Cutting a C₂₁H₁₅ radical with four hexagons into fragments: lower bounds in the extended Hubbard model

The molecule is C₂₁H₁₅, with the SMILES [CH2]c1cccc2c1ccc1c3cccc(C=C)c3ccc21. Its 21 carbons, numbered in that order, have one π orbital each, and the 24 bonds are 1–2–…–17, 18–19–20–21, 2–7, 6–21, 10–21, 11–18 and 15–18. The Hamiltonian is H = −t Σ hᵢⱼ + U Σ nᵢ↑nᵢ↓ + V Σ (nᵢ − 1)(nⱼ − 1), where hᵢⱼ = Σσ (c†ᵢσ cⱼσ + h.c.) hops along a bond. Here t = 1, U = 4 and V = 1.5 on the bonds, so energies are in units of t.

We bound E₀, the lowest energy of this finite lattice model with 21 π electrons, using interacting pieces of at most six atoms.

Bounds are rounded outwards (lower ones down, upper ones up, after a tiny safety margin that can shift even round values). Gaps and percentages come from the printed numbers.

From above, the best determinant found gives −15.148 and a matrix-product state of bond dimension 300 gives E₀ ≤ −17.364, with a hopping energy of −25.8. For a lower bound, put xᵢ = nᵢ − 1 and qᵢ = xᵢ²/2. Since Σxᵢ = 0, the on-site terms equal 4Σqᵢ. If H is cut into pieces, E₀ is at least the sum of their lowest eigenvalues, each taken over all electron numbers N and spins S (Anderson's bound).

Start with the bonds. Each term is shared equally among those of the 24 pieces that contain it. Like pieces share a row.

piece | how many | N, S | energy ≥
−h₁₂ + 4q₁ + (4/3)q₂ + (3/2)x₁x₂ | 1 | 2, 0 | −1.5001
−h₂₃ + (4/3)q₂ + 2q₃ + (3/2)x₂x₃ | 9 | 2, 0 | −1.9185
−h₂₇ + (4/3)(q₂ + q₇) + (3/2)x₂x₇ | 7 | 2, 0 | −2.0851
−h₃₄ + 2(q₃ + q₄) + (3/2)x₃x₄ | 6 | 2, 0 | −1.7656
−h₁₆,₁₇ + 2q₁₆ + 4q₁₇ + (3/2)x₁₆x₁₇ | 1 | 2, 0 | −1.3861

So E₀ ≥ −1.5001 − 9×1.9185 − 7×2.0851 − 6×1.7656 − 1.3861 = −45.3420. The pieces' ground states disagree: ⟨q₂⟩ is 0.180 in {1, 2} but 0.260 in {2, 7} (the trial state has 0.181). Moving a little of a term to the piece where it contributes the higher energy raises the sum.

The next table tunes the shares, then adds a free-electron piece that spans the whole graph (its minimum is −Σ|one-electron levels|), and then lets overlapping pieces trade terms Sᵢ·Sⱼ, xᵢxⱼ and longer hops that cancel in the sum. A piece that lies inside a larger one is dropped. A linking piece is a bond that those rings miss, with its neighbours if that makes at most six.

pieces | how many | atoms in each | equal | tuned | free piece | trades | gap/hopping energy | seconds
bonds | 24 | 2 | −45.35 | −45.10 | −27.43 | −27.43 | 39% | 5.0
stars (an atom and its neighbours) | 19 | 3–4 | −24.33 | −20.88 | −20.85 | −20.80 | 13% | 4.5
connected triples | 35 | 3 | −28.03 | −24.80 | −22.67 | −22.45 | 20% | 15
hexagons with linking pieces | 6 | 4–6 | −23.34 | −22.26 | −20.76 | −20.58 | 12% | 21
connected sets of four | 60 | 4 | −28.63 | −20.70 | −20.67 | −19.92 | 9.9% | 140
bonds with all their neighbours | 22 | 4–6 | −24.55 | −20.21 | −20.19 | −19.14 | 6.9% | 110

For the bonds with all their neighbours, the three steps remove 60%, 0.3% and 15% of the equal shares' gap. The connected sets of four end above the hexagons with linking pieces, although the latter have up to six atoms.

Here is a whole certificate on the hexagons with linking pieces, with the shares from the column “free piece” rounded. A piece's slack is its mean in the trial state less its bound.

piece | copies | N, S | energy ≥ | slack
−0.9h₁₂ − 0.5h₂₃ − 0.6h₂₇ + 4q₁ + 4.1q₂ + 0.2q₃ + 0.9q₇ + 1.5x₁x₂ + 0.9x₂x₃ + 1.6x₂x₇ | 1 | 3, 1/2 or 5, 1/2 | −1.489 | 0.249
−0.4h₂₃ − h₃₄ − 0.9h₄₅ − 0.5h₅₆ − 0.1q₂ + 3.8q₃ + 4(q₄ + q₅) + 2q₆ + 0.3q₇ + 0.6x₂x₃ − 0.1x₂x₇ + 1.5(x₃x₄ + x₄x₅ + x₅x₆) + 0.8x₆x₇ | 1 | 5, 1/2 or 7, 1/2 | −2.139 | 0.313
−0.3h₆₇ − 0.7h₇₈ − 0.8h₈₉ − 0.5h₉,₁₀ − 0.2h₁₀,₂₁ + 2q₆ + 2.8q₇ + 4(q₈ + q₉) + 2.3q₁₀ + 1.7q₂₁ + 0.7x₆x₇ + 1.5(x₆x₂₁ + x₇x₈ + x₈x₉ + x₉x₁₀) + 0.8x₁₀x₂₁ | 1 | 6, 0 | −1.651 | 0.681
−0.2h₁₀,₂₁ − 0.3h₁₁,₁₈ − 0.6h₁₈,₁₉ − 0.8h₁₉,₂₀ − 0.5h₂₀,₂₁ + 1.7q₁₀ + 1.9q₁₁ + 2.2q₁₈ + 4(q₁₉ + q₂₀) + 2.3q₂₁ + 1.5(x₁₀x₁₁ + x₁₈x₁₉ + x₁₉x₂₀ + x₂₀x₂₁) + 0.7x₁₀x₂₁ + 0.5x₁₁x₁₈ | 1 | 6, 0 | −1.583 | 0.678
−0.4h₁₁,₁₂ − 0.9h₁₂,₁₃ − h₁₃,₁₄ − 0.5h₁₄,₁₅ − 0.1h₁₅,₁₈ + 2.1q₁₁ + 4(q₁₂ + q₁₃) + 3.8q₁₄ − 0.2q₁₅ + 0.5q₁₈ + 1.5(x₁₁x₁₂ + x₁₂x₁₃ + x₁₃x₁₄) + x₁₁x₁₈ + 0.7x₁₄x₁₅ − 0.2x₁₅x₁₈ | 1 | 6, 0 | −2.232 | 0.251
−0.4h₁₄,₁₅ − (h₁₅,₁₆ + h₁₆,₁₇) − 0.5h₁₅,₁₈ + 0.2q₁₄ + 4.2q₁₅ + 4(q₁₆ + q₁₇) + 1.3q₁₈ + 0.8x₁₄x₁₅ + 1.5(x₁₅x₁₆ + x₁₆x₁₇) + 1.7x₁₅x₁₈ | 1 | 4, 0 or 6, 0 | −2.280 | 0.309
−0.1(h₁₂ + h₂₃ + h₄₅ + h₁₂,₁₃ + h₁₄,₁₅) − 0.4(h₂₇ + h₁₅,₁₈ + h₁₈,₁₉) − 0.5(h₅₆ + h₉,₁₀ + h₂₀,₂₁) − 0.7(h₆₇ + h₁₁,₁₈) − (h₆,₂₁ + h₁₀,₁₁) − 0.3h₇₈ − 0.2(h₈₉ + h₁₉,₂₀) − 0.6(h₁₀,₂₁ + h₁₁,₁₂) | 1 | free | −9.540 | 1.067

So E₀ ≥ −1.489 − 2.139 − 1.651 − 1.583 − 2.232 − 2.280 − 9.540 = −20.914. The slacks add up to 3.548, which is this certificate's gap up to rounding, and 30% of that lies in the free piece. The best entry in the table of all the cuts gives −19.14 ≤ E₀ ≤ −17.364.